29 + 6 unequal charges on the sphere S³ with the Coulomb repulsion 1/r

35 classical particles lie on the unit sphere in ℝ⁴: 29 of kind A with charge q = 1 and 6 of kind B with charge q = 4. A pair at chord distance r has the energy qq′ times 1/r. Enclose the lowest total energy E₀.

Bounds are rounded outwards (lower ones down, upper ones up). Unless stated otherwise, gaps come from the printed bounds.

With t = x·y = 1 − r²/2, two unit charges have f(t) = 1/(2 − 2t)^(1/2). The zonal polynomials of S³ are P₁ = t, P₂ = (4t² − 1)/3, P₃ = 2t³ − t, P₄ = (16t⁴ − 12t² + 1)/5, … By the addition theorem, Σ_ij z_i z_j P_k(t_ij) ≥ 0 for any weights z.

First take z = q. Then any h = Σ c_k P_k ≤ f with c₁, c₂, … ≥ 0 gives E₀ ≥ [2809c₀ − 125h(1)]/2, as Σq = 53 and Σq² = 125. That is the Delsarte–Yudin problem for M = 2809/125 ≈ 22.472 equal particles. If their low multipoles vanished, a particle's partners would have Σ t^j = M⟨t^j⟩ − 1, with the uniform average ⟨t^j⟩, that is −1, 4.618, −1, 1.809, −1, 0.7556, … The best h of degree m touches f at the nodes t of their Gauss or Radau rule, with weights w, and proves 62.5 Σ w f. The table uses the unrounded t and w.
m | t (w) | f(t) | lower bound
1 | −0.047 (21.47) | 0.6912 | 927.5
2 | −1 (4.07), 0.177 (17.4) | 0.5000, 0.7793 | 974.7
3 | −0.549 (9.83), 0.377 (11.65) | 0.5682, 0.8960 | 1001.1
4 | −1 (1.23), −0.381 (10.54), 0.438 (9.7) | 0.5000, 0.6018, 0.9430 | 1006.5
5 | −0.855 (2.5), −0.305 (9.82), 0.452 (9.15) | 0.5191, 0.6190, 0.9555 | 1007.42

A single h touches f at the same t for all pairs, whatever their charges. Instead give pairs of the kinds a and b their own h_ab = c_ab + Σ G_k[a, b] P_k ≤ f. If the matrices G_k are positive semidefinite, each multipole term T_k = ½ Σ_ij q_i q_j G_k[a_i, a_j] P_k(t_ij) is nonnegative, and E is a constant plus Σ_pairs qq′(f − h_ab) + Σ T_k. A certificate of degree 4, checked in interval arithmetic, is
h_AA = 0.80299 + 0.5378 P₁ + 0.3715 P₂ + 0.2306 P₃ + 0.0939 P₄
h_AB = 0.79529 + 0.4919 P₁ + 0.299 P₂ + 0.1439 P₃ + 0.0415 P₄
h_BB = 0.78279 + 0.45 P₁ + 0.2407 P₂ + 0.0919 P₃ + 0.0184 P₄
The G_k pass an exact positivity test, with determinants 4.4×10⁻⁵, 1.9×10⁻⁵, 0.00048, 5.5×10⁻⁶. The constant is qq′c_ab for each pair, less ½q² Σ_k G_k[a, a] for each particle:
E₀ ≥ 406 × 0.80299 + 696 × 0.79529 + 240 × 0.78279 − 14.5 × 1.2338 − 48 × 0.801 = 1011.06728.

Semidefinite programs give the best certificates. The middle columns are the dual optimum's nearest shell with at least 0.05 partners, as t (partners), and are uncertified.
degree | A around A | A around B | B around B | lower bound | seconds
1 | 0.006 (28) | −0.053 (29) | −0.116 (5) | 928.1 | 0.06
2 | 0.257 (23.29) | 0.165 (22.36) | 0.062 (4.52) | 975.9 | 0.08
4 | 0.595 (10.89) | 0.396 (14.16) | 0.189 (3.1) | 1011.15 | 0.2
5 | 0.659 (8.05) | 0.416 (14.09) | 0.17 (2.99) | 1014.45 | 0.2
7 | 0.676 (6.89) | 0.467 (11.61) | 0.221 (2.51) | 1016.208 | 0.3
12 | 0.677 (6.58) | 0.467 (12.3) | 0.221 (2.12) | 1016.229 | 0.4
20 | 0.677 (6.57) | 0.467 (12.31) | 0.221 (2.12) | 1016.229 | 0.8

The best of 800 numerical descents has its nearest pairs in these ranges (up to four in a row).
pairs | t (partners) | energy of all such pairs
A around A | 0.75 to 0.61 (5.72), 0.52 to 0.5 (0.34), 0.39 to −0.77 (20.69), −0.84 to −0.93 (1.24) | 321.0366
A around B | 0.51 to 0.41 (12), 0.31 to 0.29 (0.67), 0.21 to 0.15 (1), −0.09 to −0.22 (8) | 534.9432
B around B | 0.19 to 0.12 (2.33), −0.44 to −0.53 (2.67) | 160.7034
So 1016.229 ≤ E₀ ≤ 1016.684. Relative to the correlation energy (the 122.4 saved over random positions), the gap is 7.6% with a single h of degree 5, and with matrices 72% at degree 1, 33% at 2, 4.5% at 4, 1.8% at 5, 0.39% at 7, 0.37% at 12 and 0.37% at 20.

From unrounded values, the last gap comes from f − h on AA pairs (25%), f − h on AB pairs (23%), T₆ (21%), T₅ (7%) and other terms, each no larger (24% in all). In the degree-20 certificate, the top eigenvectors of G₁, G₂, …, times the charges, weight a B 3.53, 2.92, 2.12, 1.18, 0.15, −0.94, −1.77 times as much as an A, against the charge ratio 4.